Exactly solvable pieces for the spin-1 Heisenberg model on the pendant-spin triakis triangular lattice, J = (1, −2/3, 2/3, 2/3)

Spins 1 sit on the infinite triakis triangular lattice with one extra site hanging from every site. Its 2D cell has six sites (A, B1, B2, C, D1, D2), and A(1,0) is A shifted by (1,0) cells. Each cell's twelve bonds form four symmetry classes:
class 1, J₁ = 1: A–A(1,0), A–A(0,1), A–A(1,−1) (making a connected net)
class 2, J₂ = −2/3: A–B1, A–B1(−1,0), A–B1(0,−1), A–B2, A–B2(1,0), A–B2(0,1) (making a connected net)
class 3, J₃ = 2/3: A–C (to the pendant sites, making dimers)
class 4, J₄ = 2/3: B1–D1, B2–D2 (to the pendant sites, making dimers)
H = Σ J Sᵢ·Sⱼ counts each bond once, with ħ = 1. Bound the ground-state energy per site, e.

Decimal bounds are rounded outwards (lower ones down, upper ones up). Gaps and percentages come from the printed numbers.

Let cₖ be the mean of ⟨S·S⟩ over class k. The classes have 1/2, 1, 1/6 and 1/3 bonds per site, so e = (1/2)c₁ − (2/3)c₂ + (1/9)c₃ + (2/9)c₄. An operator inequality on a small piece, averaged over its symmetry copies, constrains c₁, c₂, c₃ and c₄ in any state. Minimizing e under such constraints gives a lower bound. A piece's sites are numbered as listed, and a sum of spins shares its letter with its quantum number.

Single bonds allow −2 ≤ c₁, c₂, c₃, c₄ ≤ 1, so e ≥ −7/3, with the optimum c = (−2, 1, −2, −2).

Stars.
(a) On the three-arm star {A, C, A(1,0), A(−1,0)}, K = S₂+S₃+S₄ and T = S₁+K give S₁·K = (1/2)T(T+1) − (1/2)K(K+1) − 1, with minimum −4 at (K, T) = (3, 2) (next −3 at (2, 1), then −2 at (1, 0)). Its bonds 1–3, 1–4 (class 1) and 1–2 (class 3) give 2c₁ + c₃ ≥ −4, which the last optimum's −6 violates.
(b) On the seven-arm star {A, C, A(1,0), A(−1,0), A(0,1), A(0,−1), A(1,−1), A(−1,1)}, K = S₂+…+S₈ and T = S₁+K give S₁·K = (1/2)T(T+1) − (1/2)K(K+1) − 1, with minimum −8 at (K, T) = (7, 6) (next −7 at (6, 5), then −6 at (5, 4)). Its bonds 1–3, 1–4, 1–5, 1–6, 1–7, 1–8 (class 1) and 1–2 (class 3) give 6c₁ + c₃ ≥ −8, which the last optimum's −14 violates.
By c₂ ≤ 1, c₄ ≥ −2, (a) and (b), e = (2/3)(−c₂) + (2/9)c₄ + (1/24)(2c₁ + c₃) + (5/72)(6c₁ + c₃) ≥ −2/3 − 4/9 − 1/6 − 5/9 = −11/6, now at c = (−1, 1, −2, −2).

Simplices.
(c) On the triangle {A, A(1,0), A(0,1)}, T = S₁+S₂+S₃ gives S₁·S₂ + S₁·S₃ + S₂·S₃ = (1/2)T(T+1) − 3, with minimum −3 at T = 0 (next −2 at 1, then 0 at 2). Its three bonds of class 1 give 3c₁ ≥ −3, which the last optimum's −3 just meets.
They gain nothing, as c = (−1, 1, −2, −2) still satisfies all 3 inequalities kept for these pieces. The others are c₁ + 2c₂ ≥ −3, from equal weights on the triangle {A, B1, A(0,1)}; and 3c₁ + 3c₂ ≥ −4, from equal weights on the tetrahedron {A, B1, A(1,0), A(0,1)}.

Complete multipartite pieces gain nothing, as c = (−1, 1, −2, −2) still satisfies all 5 inequalities kept for these pieces, which aren't listed here.

Pieces with weighted inner bonds.
(d) On the tailed triangle {A, C, A(1,0), A(0,1)}, K = S₃+S₄, L = S₂+K and T = S₁+L give 2S₁·L + S₃·S₄ = T(T+1) − L(L+1) + (1/2)K(K+1) − 4, with minimum −7 at (K, L, T) = (1, 2, 1) and (2, 3, 2) (next −6 at (0, 1, 0)). Its bonds 1–3, 1–4, 3–4 (class 1) and 1–2 (class 3), counted with their weights, give 5c₁ + 2c₃ ≥ −7, which the last optimum's −9 violates.
(e) On the tetrahedron {B1, A, A(1,0), A(0,1)}, K = S₂+S₃+S₄ and T = S₁+K give −2S₁·K + S₂·S₃ + S₂·S₄ + S₃·S₄ = −T(T+1) + (3/2)K(K+1) − 1, with minimum −4 at (K, T) = (1, 2) and (2, 3) (next −3 at (0, 1) and (3, 4), then 0 at (1, 1)). Its bonds 2–3, 2–4, 3–4 (class 1) and 1–2, 1–3, 1–4 (class 2), counted with their weights, give 3c₁ − 6c₂ ≥ −4, which the last optimum's −9 violates.
By c₃ ≥ −2, c₄ ≥ −2, (d) and (e), e = (2/45)c₃ + (2/9)c₄ + (1/30)(5c₁ + 2c₃) + (1/9)(3c₁ − 6c₂) ≥ −4/45 − 4/9 − 7/30 − 4/9 = −109/90, now at c = (−3/5, 11/30, −2, −2).

Trial states give upper bounds.
Point the spins in a plane, with A at 0°, B1 at 5°, B2 at 355°, C at 180°, D1 at 185°, D2 at 175°, and turn them by 300° and 100° per cell along the two axes. Then c₁ = (1/3)cos 60° + (1/3)cos 100° + (1/3)cos 160°, c₂ = (1/3)cos 5° + (1/3)cos 65° + (1/3)cos 95°, c₃ = cos 180° and c₄ = cos 180°, so e ≤ −0.7314.
Put C, D1 and D2 down and A, B1 and B2 up, reversing with each step along the second axis. Then 2 of 3, 2 of 6, 1 of 1 and 2 of 2 bonds are antiparallel, so c = (−1/3, 1/3, −1, −1) and e ≤ −13/18 < −0.7222.
On each antiparallel bond of class 1, 3 or 4, with i up and j down, now apply exp(−2iθ SˣᵢSʸⱼ), and write s = sin θ, u = cos θ. These gates commute, and a partner of spin S shortens a site's mean spin by u^(2S). Summing 2S over a site's partners gives m = 10 (A) and 2 (B1, B2, C, D1, D2). With g = uᵐ⁻¹, a gated bond's ⟨S·S⟩ is multiplied by gᵢgⱼ + s(gᵢ + gⱼ), and any other's by u^(2S) for each partner that its ends don't share:
  c₁ = (1/3)u¹² − (2/3)u¹⁸ − (4/3)su⁹
  c₂ = (1/3)u¹²
  c₃ = −u¹⁰ − su − su⁹
  c₄ = −u² − 2su
At s = 0.15, c ≈ (−0.4329, 0.2908, −1.1762, −1.2741) and e ≤ −0.8241.
Or isolate the bonds {A, C}, {B1, D1} and {B2, D2}, repeated in every cell. Rotation-averaged ground states make all other bonds vanish. So e ≤ (−3 × 4/3)/6 = −2/3 < −0.6666.

Each row keeps the pieces above it, except in the last column. Gaps run from the exact fractions above to the −0.8241 of the gated state, relative to its magnitude.
pieces added | inequalities kept for these pieces (the strongest for each left side) | e ≥ | gap | e ≥ from these and single bonds
single bonds | 8 | −2.3334 | 183% | −2.3334
stars | 16 | −1.8334 | 122% | −1.8334
simplices | 3 | −1.8334 | 122% | −1.8334
complete multipartite pieces | 5 | −1.8334 | 122% | −2.0834
pieces with weighted inner bonds | 82 | −1.2112 | 47% | −1.2112
The last column also rests on:
  4c₁ ≥ −6, from equal weights on the square {A, A(1,0), A(0,1), A(1,−1)} (opposite corners first)
  for simplices, e = (2/3)(−c₂) + (1/9)c₃ + (2/9)c₄ + (1/6)(3c₁) ≥ −2/3 − 2/9 − 4/9 − 1/2 = −11/6
  for complete multipartite pieces, e = (2/3)(−c₂) + (1/9)c₃ + (2/9)c₄ + (1/8)(4c₁) ≥ −2/3 − 2/9 − 4/9 − 3/4 = −25/12
Of the inequalities kept in all rows together, 98 aren't printed above, as no bound in the table needs them.

So −1.2112 ≤ e ≤ −0.8241. The gated state leaves slack 0.8238 in c₃ ≥ −2, 0.7259 in c₄ ≥ −2, 2.4831 in (d) and 0.9565 in (e). Multiplied by 2/45, 2/9, 1/30 and 1/9, that is 9%, 42%, 21% and 27% of the gap of 0.3871 (99% in all, owing to rounding). With e ≤ −0.8241, single bonds and the lettered inequalities force c₁ ≥ −1.000; c₂ ≥ −0.348; c₄ ≤ −0.258.

Varying J₂ alone also uses:
  3c₁ − 9c₂ ≥ −6, from weights 1 (2–3, 2–4, 3–4) and −3 (1–2, 1–3, 1–4) on the tetrahedron {B1, A, A(1,0), A(0,1)}
  15c₁ + 2c₃ ≥ −13, from weights 2 (1–2, 1–3, 1–4, 1–5, 1–6, 1–7, 1–8) and 1 (3–4, 5–6, 7–8) on the 8-site piece {A, C, A(1,0), A(0,1), A(−1,0), A(−1,1), A(0,−1), A(1,−1)}
The bound is then a broken line:
J₂ | optimal c | e ≥
−2 to −3/2 | (1, 1, −2, −2) | −1/6 + J₂
−3/2 to −1 | (0, 2/3, −2, −2) | −2/3 + (2/3)J₂
−1 to 0 | (−3/5, 11/30, −2, −2) | −29/30 + (11/30)J₂